A strict-correlation bound on the ground state of three electrons hopping on 5 sites in a row

A finite lattice model has three spin-polarized electrons, at most one per site. The sites are at A 0, B 1, C 2, D 3, E 4. The Coulomb pair energy 60/r is rounded to w = 60, 30, 20, 15 at distances r = 1, 2, 3, 4. With n_i counting the particles on site i, the Hamiltonian is Ĥ = T + W, where W is the total repulsion and T hops with amplitude −t = −10 along the bonds AB, BC, CD, DE. E₀ is its lowest eigenvalue.

Bounds are rounded outwards (lower ones down, upper ones up). Gaps come from the printed numbers.

The pair energies are
   B  C  D  E
A 60 30 20 15
B    60 30 20
C       60 30
D          60

Upper bounds. Without hopping, the best configuration (list of occupied sites) is ACE, with repulsion 30 + 15 + 30 = 75, so E₀ ≤ 75. A trial vector from diagonalizing 10 states gives E₀ ≤ 62.90, with ⟨n⟩ = A 0.94, B 0.16, C 0.80, D 0.16, E 0.94. Gaps are relative to the 12.10 that hopping gains.

Lower bounds. For any potential u, Ĥ = (T + Σ u_i n_i) + (W − Σ u_i n_i). The first part describes free fermions, and is at least the sum of its lowest filled levels, which are rounded down here. The second is classical, and is at least its minimum over the 10 configurations.
1. Take u = 0. The filled levels sum to −17.33 − 10.00 + 0.00 = −27.33. The classical minimum is 75, at ACE. So E₀ ≥ 47.67 (gap 126%).
2. Take the mean field of the trial occupations, Σ_{j≠i} w_ij ⟨n_j⟩, rounded and shifted: u = (0, 77, 25, 77, 0). The filled levels sum to −1.42 − 1.28 + 21.66 = 18.96. The classical minimum is 110 − 154 = −44, at ABD (tied with BDE). So E₀ ≥ −25.04 (gap 727%).
3. Maximize over u, which is Kohn–Sham theory with the strictly correlated functional, and round: u = (0, 20, 5, 20, 0). The filled levels sum to −7.97 − 4.15 + 2.02 = −10.10. The classical minimum is 110 − 40 = 70, at ABD (tied with ACE and BDE). So E₀ ≥ 59.90 (gap 25%).

Before u is rounded, mixtures of the free ground states and of the classical minima share one density, A 0.89, B 0.22, C 0.78, D 0.22, E 0.89 (uncertified). The determinant of the filled levels is itself a trial state, with energy at most 63.9. The gap of 3.00 has two sources: the trial vector lies 0.67 above step 3's sum of levels and 2.33 above its classical minimum. Eight of the vector's likeliest configurations are
configuration | repulsion W | Σu | W − Σu above its minimum | probability
ACE | 30 + 15 + 30 = 75 | 5 | 0 | 0.707
ABE | 60 + 15 + 20 = 95 | 20 | 5 | 0.088
ADE | 20 + 15 + 60 = 95 | 20 | 5 | 0.088
ACD | 30 + 20 + 60 = 110 | 25 | 15 | 0.045
BCE | 60 + 20 + 30 = 110 | 25 | 15 | 0.045
ABD | 60 + 20 + 30 = 110 | 40 | 0 | 0.012
BDE | 30 + 20 + 60 = 110 | 40 | 0 | 0.012
BCD | 60 + 30 + 60 = 150 | 45 | 35 | 0.0024

Changing the hopping, with u optimized anew and each gap relative to that hopping's gain:
t | E₀ ≥, with u = 0 | E₀ ≥, best u | E₀ ≤ | gap
1 | 72.2 | 74.773 | 74.844 | 46%
3 | 66.8 | 73.07 | 73.64 | 42%
10 | 47.6 | 59.90 | 62.90 | 25%
30 | −7.0 | 9.84 | 15.20 | 9.0%
100 | −198.3 | −177.18 | −172.22 | 2.0%